Traces of powers of H for five Pauli strings on four qubits

Each site has a spin ½ with Pauli matrices X, Y, Z, and a string is a product of these. From symmetries and four moments of the spectrum, bound the lowest eigenvalue E₀ of
  (a) H = −2Y₂ + 3Z₁X₃ + Z₂Z₃ − 2X₁Z₂Z₄ + 3Y₂Z₃Z₄
  (b) H = −Y₂ − Z₁X₃ + Z₂Z₃ + X₁Z₂Z₄ + Y₂Z₃Z₄
  (c) H = −2Y₂ + Z₁X₃ + 2Z₂Z₃ − 2X₁Z₂Z₄ − Y₂Z₃Z₄

Bounds are rounded outwards (lower ones down, upper ones up). Percentages come from the rounded numbers as printed.

(a) Let τ be the trace divided by 16, which picks out the constant term. Then τ(H) = 0 and τ(H²) = 4 + 9 + 1 + 4 + 9 = 27. The commuting pairs give
  2(−2Y₂)(3Z₁X₃) = −12Z₁Y₂X₃
  2(−2Y₂)(3Y₂Z₃Z₄) = −12Z₃Z₄
  2(Z₂Z₃)(−2X₁Z₂Z₄) = −4X₁Z₃Z₄
so H² = 27 − 12Z₁Y₂X₃ − 12Z₃Z₄ − 4X₁Z₃Z₄. Pairing equal strings, τ(H³) = 0 and τ(H⁴) = 27² + 12² + 12² + 4² = 1033.

By Samuelson's inequality, a value taken by a fraction w of a list is within √(variance·(1/w − 1)) of its mean. With w = 1/16, E₀ ≥ −√(27·15) = −9√5 ≥ −20.1247. But Z₄ and Y₂X₃X₄ commute with H and anticommute with each other, so every level is at least double. Then w = 1/8 and E₀ ≥ −3√21 ≥ −13.7478.

The string X₁X₂ anticommutes with every term, so −E₀ is a level of equal multiplicity, and E₀² fills at least 1/4 of the spectrum of H². For H², the variance is τ(H⁴) − τ(H²)². Here the mean is 27 and the variance is 1033 − 729 = 304. So E₀² ≤ 27 + √(304·3) = 27 + 4√57, and E₀ ≥ −7.5631.

The best mixed state proportional to (H − b)² has as its energy the lower root of τ(H²)x² − τ(H³)x − τ(H²)². From 27x² − 729 = 0, E₀ ≤ −3√3 ≤ −5.1961. To do better, take these blocks side by side (unnormalized, with Z = 1 on ↑):
  −3i|↑↑⟩ + 4|↑↓⟩ + |↓↓⟩ on sites 1 and 2, with ⟨Z₁⟩ = ⟨Y₂⟩ = 12/13, ⟨Z₂⟩ = ⟨X₁Z₂⟩ = −4/13
  5|↑↓⟩ − 2|↓↓⟩ on sites 3 and 4, with ⟨X₃⟩ = −20/29, ⟨Z₃⟩ = 21/29, ⟨Z₄⟩ = −1, ⟨Z₃Z₄⟩ = −21/29
A term's mean is the product of its parts' means in the blocks. This gives ⟨H⟩ = −2·(12/13) + 3·(12/13)·(−20/29) + (−4/13)·(21/29) − 2·(−4/13)·(−1) + 3·(12/13)·(−21/29) = −2488/377 ≤ −6.5994.

Hence −7.5631 ≤ E₀ ≤ −6.5994, a gap of 15% of the trial energy's depth below the spectrum's mean (at 0). Numerically (uncertified) E₀ ≈ −6.9261, so the lower bound has 66% of the slack.

(b) Here τ(H²) = 1 + 1 + 1 + 1 + 1 = 5. The commuting pairs give
  2(−Y₂)(−Z₁X₃) = 2Z₁Y₂X₃
  2(−Y₂)(Y₂Z₃Z₄) = −2Z₃Z₄
  2(Z₂Z₃)(X₁Z₂Z₄) = 2X₁Z₃Z₄
so H² = 5 + 2Z₁Y₂X₃ − 2Z₃Z₄ + 2X₁Z₃Z₄. Pairing equal strings, τ(H³) = 0 and τ(H⁴) = 5² + 2² + 2² + 2² = 37.

With w = 1/16, E₀ ≥ −√(5·15) = −5√3 ≥ −8.6603. Again every level is at least double. Then w = 1/8 and E₀ ≥ −√35 ≥ −5.9161.

The string X₁X₂ anticommutes with every term, so E₀² fills at least 1/4 of the spectrum of H². Here the mean is 5 and the variance is 37 − 25 = 12. So E₀² ≤ 5 + √(12·3) = 11, and E₀ ≥ −√11 ≥ −3.3167.

From 5x² − 25 = 0, E₀ ≤ −√5 ≤ −2.2360. To do better, take these blocks side by side:
  |↑↑⟩ + 4|↑↓⟩ + |↓↑⟩ − 4|↓↓⟩ on sites 1 and 3, with ⟨X₁⟩ = ⟨Z₃⟩ = −15/17, ⟨Z₁X₃⟩ = 8/17
  7|↑↑⟩ + 3i|↓↑⟩ on sites 2 and 4, with ⟨Y₂⟩ = ⟨Y₂Z₄⟩ = 21/29, ⟨Z₂⟩ = ⟨Z₂Z₄⟩ = 20/29
This gives ⟨H⟩ = −21/29 − 8/17 + (20/29)·(−15/17) + (−15/17)·(20/29) + (21/29)·(−15/17) = −1504/493 ≤ −3.0507.

Hence −3.3167 ≤ E₀ ≤ −3.0507, a gap of 8.7% of the trial energy's depth below the spectrum's mean (at 0). Numerically E₀ ≈ −3.1350, so the lower bound has 68% of the slack.

(c) Here τ(H²) = 4 + 1 + 4 + 4 + 1 = 14. The commuting pairs give
  2(−2Y₂)(Z₁X₃) = −4Z₁Y₂X₃
  2(−2Y₂)(−Y₂Z₃Z₄) = 4Z₃Z₄
  2(2Z₂Z₃)(−2X₁Z₂Z₄) = −8X₁Z₃Z₄
so H² = 14 − 4Z₁Y₂X₃ + 4Z₃Z₄ − 8X₁Z₃Z₄. Pairing equal strings, τ(H³) = 0 and τ(H⁴) = 14² + 4² + 4² + 8² = 292.

With w = 1/16, E₀ ≥ −√(14·15) = −√210 ≥ −14.4914. Again every level is at least double. Then w = 1/8 and E₀ ≥ −7√2 ≥ −9.8995.

The string X₁X₂ anticommutes with every term, so E₀² fills at least 1/4 of the spectrum of H². Here the mean is 14 and the variance is 292 − 196 = 96. So E₀² ≤ 14 + √(96·3) = 14 + 12√2, and E₀ ≥ −5.5652.

From 14x² − 196 = 0, E₀ ≤ −√14 ≤ −3.7416. To do better, take these blocks side by side:
  |↑↑⟩ − 7|↑↓⟩ + |↓↑⟩ + 7|↓↓⟩ on sites 1 and 3, with ⟨X₁⟩ = ⟨Z₃⟩ = −24/25, ⟨Z₁X₃⟩ = −7/25
  3|↑↓⟩ + i|↓↓⟩ on sites 2 and 4, with ⟨Y₂⟩ = 3/5, ⟨Z₂⟩ = 4/5, ⟨Y₂Z₄⟩ = −3/5, ⟨Z₂Z₄⟩ = −4/5
This gives ⟨H⟩ = −2·(3/5) − 7/25 + 2·(4/5)·(−24/25) − 2·(−24/25)·(−4/5) − (−3/5)·(−24/25) = −5.128.

Hence −5.5652 ≤ E₀ ≤ −5.128, a gap of 8.5% of the trial energy's depth below the spectrum's mean (at 0). Numerically E₀ ≈ −5.2590, so the lower bound has 70% of the slack.